From density inequalities to an energy bound: Po¹⁸⁺

The polonium ion Po¹⁸⁺ has 66 electrons and a fixed nucleus, with H = Σᵢ(−½∇ᵢ² − 84/rᵢ) + W (continuum, nonrelativistic, atomic units), where W sums 1/rᵢⱼ over 2145 pairs. A state with density ρ has kinetic energy T ≥ K∫ρ^(5/3) with K = 2.235 (Lieb–Thirring, with Frank, Hundertmark, Jex and Nam's constant), and ⟨W⟩ ≥ D(ρ) − C∫ρ^(4/3) with C = 1.68 (Lieb–Oxford), where D is the Hartree energy. Use them to bound Po¹⁸⁺'s lowest energy E.

Bounds are rounded outwards (lower ones down, upper ones up). Gaps and percentages come from the printed numbers.

The Hartree–Fock determinant [Kr] 4d¹⁰ 4f¹⁴ 5s² 5p⁴ ³P gives E ≤ −20563. It has T = 20564 against K∫ρ^(5/3) = 15275, and a repulsion 359 below its Hartree energy against the allowance C∫ρ^(4/3) = 786 (ρ spherically averaged). So Lieb–Thirring gives away 5289, or 26% of T, and Lieb–Oxford 427.

Without W, Lieb–Thirring gives E ≥ −1.471 × 84² × 66^(1/3) ≥ −41946, where the exact shells give −84²(2/2 + 8/8 + 18/18 + 32/32 + 6/50) ≥ −29071. To keep W, use D(ρ) ≥ ∫Vρ − D(σ), which drops D(ρ − σ) ≥ 0. Here σ is a sum of Gaussians of charges q and radii a, with the potential V = Σq erf(r/a)/r. Then E ≥ 66μ − D(σ) + ∫min[Kρ^(5/3) − Cρ^(4/3) − (84/r − V + μ)ρ], minimized over ρ at each point. With (q, a) = (1.3, 0.0075), (6.8, 0.036), (21.6, 0.11), (36.3, 0.33) and μ = −21, E ≥ −31431. That is still 2360 below the bare shells.

Instead, apply Lieb–Thirring only to a share ε of T, just to tame the concave term, and keep the rest exact. As f(ρ) = εKρ^(5/3) − Cρ^(4/3) ≥ −C²ρ/(4εK), that costs about εT + 66C²/(4εK) = 20564ε + 20.8/ε, which suggests ε ≈ 0.032. The full bound is best at ε = 0.031, which leaves 66 electrons in h = −0.4845∇² − 84/r + V − C²/(0.124K), a shift of about 10.2. Then (q, a) = (1.2, 0.01), (5.1, 0.04), (15.5, 0.11), (34, 0.32), (10.1, 0.63) gives D(σ) ≤ 7259.79 (the unrounded sum of self-energies near 57.4, 259, 871, 1441, 64.6 and cross terms near 167, 190, 144, 21.7, 762, 607, 92.1, 1757, 276, 548) and, per electron, the lower bounds 1s² −3145.34, 2s² −548.50, 2p⁶ −528.65, 3s² −148.92, 3p⁶ −139.58, 3d¹⁰ −122.18, 4s² −51.12, 4p⁶ −47.05, 4d¹⁰ −39.57, 4f¹⁴ −29.51, 5s² −27.18, 5p⁴ −25.65, so E ≥ −14267.04 − 7259.79 ≥ −21527.

A better line under f is a tangent to its convex envelope g, taken at the local value of σ: f(ρ) ≥ g(σ) + g′(σ)(ρ − σ). For ε = 0.045, g = f above ρ = (C/(2εK))³ = 583, where the determinant has about 18 electrons. Now h = −0.4775∇² − 84/r + V + g′(σ), with (q, a) = (0.15, 0.0053), (1.2, 0.012), (5.3, 0.043), (15, 0.11), (35.7, 0.32), (8.7, 0.68). The tables give its terms at a few radii (adding V's parts as rounded), and then its filled levels beside the unscreened ones.

r | σ | V | g′(σ)
0.01 | 81000 | 15 + 91 + 137 + 153 + 126 + 14 = 536 | 217
0.03 | 9680 | 5 + 40 + 119 + 150 + 126 + 14 = 454 | 28.4
0.1 | 1120 | 1 + 12 + 53 + 120 + 122 + 14 = 322 | −5.18
0.3 | 86.5 | 0.5 + 4.0 + 17.7 + 50.0 + 97.0 + 13.6 = 182.8 | −7.02
1 | 0.583 | 0.1 + 1.2 + 5.3 + 15.0 + 35.7 + 8.4 = 65.7 | −7.02

subshell | electrons | −84²/(1.91n²) | determinant's orbital energy | level ≥
1s | 2 | −3694 | −3091 | −3036.17
2s | 2 | −924 | −542 | −534.52
2p | 6 | −924 | −522 | −517.44
3s | 2 | −410 | −144 | −144.41
3p | 6 | −410 | −135 | −136.04
3d | 10 | −410 | −117 | −120.02
4s | 2 | −231 | −44.9 | −47.67
4p | 6 | −231 | −40.7 | −43.85
4d | 10 | −231 | −32.9 | −36.63
4f | 14 | −231 | −22.2 | −26.70
5s | 2 | −148 | −18.3 | −24.01
5p | 4 | −148 | −16.6 | −22.54

With D(σ) ≤ 7315.34 (the unrounded sum of self-energies near 1.69, 47.9, 261, 816, 1589, 44.4 and cross terms near 15.5, 20.7, 23.1, 18.9, 2.17, 161, 184, 151, 17.3, 760, 661, 76.4, 1786, 214, 466) and ∫[σg′(σ) − g(σ)] ≤ 249.14, E ≥ −13788.00 − 7315.34 − 249.14 ≥ −21353. Other shares, with σ refitted, give:

ε | constant shift: E ≥ | tangent: E ≥ | gain
0.01 | −22496 | −22493 | 3
0.02 | −21663 | −21620 | 43
0.09 | −22439 | −21517 | 922
0.2 | −25365 | −22154 | 3211

Evaluating each step in the determinant splits the gap (uncertified):

step | constant, ε = 0.031 | tangent, ε = 0.045
Lieb–Oxford | 427 | 427
Lieb–Thirring on εT | 164 | 238
replacing f by a line | 360 | 115
D(ρ − σ) | 1 | 2
the rest (orbital relaxation, mesh and rounding) | 12 | 8

The pointwise, constant and tangent bounds miss the determinant by 53%, 4.7% and 3.8% of its energy. In the last, Lieb–Oxford causes 54% of the gap. The bound −21353 closes 91% of the bare shells' gap. Onsager's smearing, which needs no share of T, gives the best bound, E ≥ −20910. The pointwise, constant and tangent bounds took 0.3, 1 and 5 seconds, but the constant one started from the σ of Onsager's bound, which took 4.